A lower bound from overlapping impurity models for a 12-site piece of the triangular lattice in the attractive Hubbard model

The sites, with one orbital each, lie on a triangular grid:

 1   2   3   4   5
   6   7       8   9
    10  11
      12

The 19 nearest-neighbour bonds are 1–2–3–4–5, 6–7, 8–9, 10–11–12, 1–6, 2–6, 2–7, 3–7, 4–8, 5–8, 5–9, 6–10, 7–10, 7–11 and 10–12. The Hamiltonian is H = −t Σ hᵢⱼ + U Σ nᵢ↑nᵢ↓, where hᵢⱼ = Σσ (c†ᵢσ cⱼσ + h.c.) hops along a bond. Here t = 1 and U = −3, so energies are in units of t.

We bound E₀, the lowest energy of this finite lattice model with 10 electrons, by writing H as small impurity models plus free electrons.

Bounds are rounded outwards (lower ones down, upper ones up, after a tiny safety margin that can shift even round values). Gaps and their percentages come from the printed numbers.

The one-electron levels are −3.596, −2.631, −1.846, −0.901, 0, 0.289, 0.808, 1, 1.255, 1.701, 1.832 and 2.090, so 10 free electrons close a shell below a gap of 0.289. The best determinant found gives −24.936 and a Lanczos vector of spin 0 over 627,264 determinants gives E₀ ≤ −26.118. The difference, 1.182, serves as the correlation energy.

Let P be the spin-summed density matrix of free electrons at a temperature τ. For τ = 1, the best of seven tried for single sites, the chemical potential is −0.34 and the occupations, each rounded from its full value, are 1.93, 1.82, 1.64, 1.27, 0.83, 0.69, 0.48, 0.41, 0.34, 0.23, 0.20 and 0.16. In P, site i is tied to just one other orbital, its bath fᵢ ∝ Σ Pᵢⱼcⱼ over j ≠ i. Since −3n↑n↓ = −1.5(n − 1)² − 1.5(n − 1), we take from H, for each site, the two-orbital piece −1.5(nᵢ − 1)² − vΣσ(c†ᵢσfᵢσ + h.c.) + a(nᵢ − 1) + b(Σσ f†ᵢσfᵢσ − 1), with fᵢ normalized. What remains has no interaction, and the lowest energies of all the parts add up to a lower bound, although the fᵢ overlap. A piece's lowest energy is taken over all electron numbers. Below, fᵢ is row i of 100P, rounded and without its smallest entries, for the first of the equivalent sites; v, a and b are tuned; and the slack is the piece's mean in the symmetry-averaged trial state less its bound.

sites | fᵢ ∝ | v | a | b | energy ≥ | slack
1 | 37c₂ + 37c₆ − 6c₁₁ − 4c₃ − 3c₇ − 3c₁₀ − 2c₄ − 2c₁₂ | 0.46 | −0.22 | −0.21 | −1.9372 | 0.102
2 | 37c₁ + 35c₃ + 34c₆ + 32c₇ − 6c₁₂ − 5c₁₁ − 4c₁₀ − 2c₅ − 2c₈ | 0.66 | −0.05 | −0.21 | −2.2924 | 0.115
3 | 36c₄ + 35c₂ + 34c₇ − 5c₉ − 5c₁₀ − 4c₁ − 4c₁₂ − 3c₆ | 0.64 | −0.19 | −0.16 | −2.2345 | 0.137
4 | 36c₃ + 35c₅ + 35c₈ − 4c₆ − 2c₁ − 2c₁₀ | 0.56 | −0.29 | −0.31 | −2.1001 | 0.131
5, 8 | 40c₈ + 38c₉ + 35c₄ − 2c₂ − 2c₇ | 0.72 | −0.02 | −0.26 | −2.4197 | 0.069
6 | 37c₁ + 34c₂ + 31c₁₀ + 30c₇ − 4c₄ − 3c₃ − 3c₁₂ − 2c₁₁ | 0.58 | −0.27 | −0.37 | −2.1434 | 0.164
7 | 34c₃ + 32c₂ + 32c₁₀ + 31c₁₁ + 30c₆ − 3c₁ − 2c₅ − 2c₈ | 0.62 | −0.3 | −0.41 | −2.2121 | 0.150
9 | 38c₅ + 38c₈ − 5c₃ | 0.48 | −0.22 | −0.26 | −1.9801 | 0.125
10 | 38c₁₁ + 37c₁₂ + 32c₇ + 31c₆ − 5c₃ − 4c₂ − 3c₁ − 2c₄ | 0.62 | −0.21 | −0.36 | −2.2229 | 0.132
11 | 39c₁₂ + 38c₁₀ + 31c₇ − 6c₁ − 5c₂ − 2c₆ | 0.62 | −0.08 | −0.21 | −2.2171 | 0.103
12 | 39c₁₁ + 37c₁₀ − 6c₂ − 4c₃ − 3c₆ − 2c₁ | 0.47 | −0.22 | −0.24 | −1.9601 | 0.139

The 12 pieces add up to at least −26.1393. H's one-body matrix less theirs has eigenvalues e = −0.554, 0.133, 0.237 (twice), 0.242, 0.245, 0.246, 0.379, 0.603, 1.043, 1.165 and 1.374, and the remainder is Σ e(n − 1) over those orbitals, plus (U/2)(10 − 12) = 3. With 10 electrons Σ e(n − 1) is at least −4.761, so E₀ ≥ 3 − 4.761 − 26.1393 = −27.9003. The 12 pieces' slacks add up to 1.436, which is 81% of the 1.7823 between this and the upper bound. The pieces take so much hopping that the gap at the Fermi level shrinks from 0.289 to almost nothing in the remainder.

With P unrounded, τ sets how far the baths reach. A piece can also be a bond with its baths (orthogonalized to it and each other), any one-body terms and tuned shares of U. Each bound is found and verified in about 0.2 s for sites and 2.0 s for bonds, and gaps are shares of the correlation energy.

τ | neighbours' share of Σ Pᵢⱼ², i ≠ j | E₀ ≥ from 12 sites | gap | E₀ ≥ from 19 bonds | gap
0.1 | 86% | −28.397 | 193% | −27.169 | 89%
0.2 | 90% | −28.108 | 168% | −27.140 | 86%
0.3 | 92% | −27.996 | 159% | −27.103 | 83%
0.5 | 95% | −27.921 | 153% | −27.025 | 77%
0.7 | 97% | −27.871 | 148% | −26.965 | 72%
1 | 99% | −27.851 | 147% | −26.932 | 69%
2 | 99.9% | −27.996 | 159% | −26.989 | 74%

Without baths, the bounds and gaps are −32.949 (578%) for sites, −30.994 (413%) for bonds, −29.286 (268%) for triples and −27.820 (144%) for connected sets of four. At best, −26.932 ≤ E₀ ≤ −26.118. At other U, the best of those temperatures give:

U | best determinant | E₀ ≤ | τ | E₀ ≥ from sites | gap | τ | E₀ ≥ from bonds | gap
−0.5 | −19.0436 | −19.0844 | 0.1 | −19.3050 | 541% | 0.1 | −19.1687 | 207%
−1 | −20.150 | −20.311 | 0.1 | −20.865 | 344% | 0.1 | −20.541 | 143%
−2 | −22.436 | −23.038 | 0.5 | −24.270 | 205% | 0.7 | −23.653 | 102%
−4 | −27.887 | −29.529 | 1 | −31.649 | 129% | 1 | −30.471 | 57%
−8 | −43.922 | −45.644 | 2 | −48.119 | 144% | 2 | −46.517 | 51%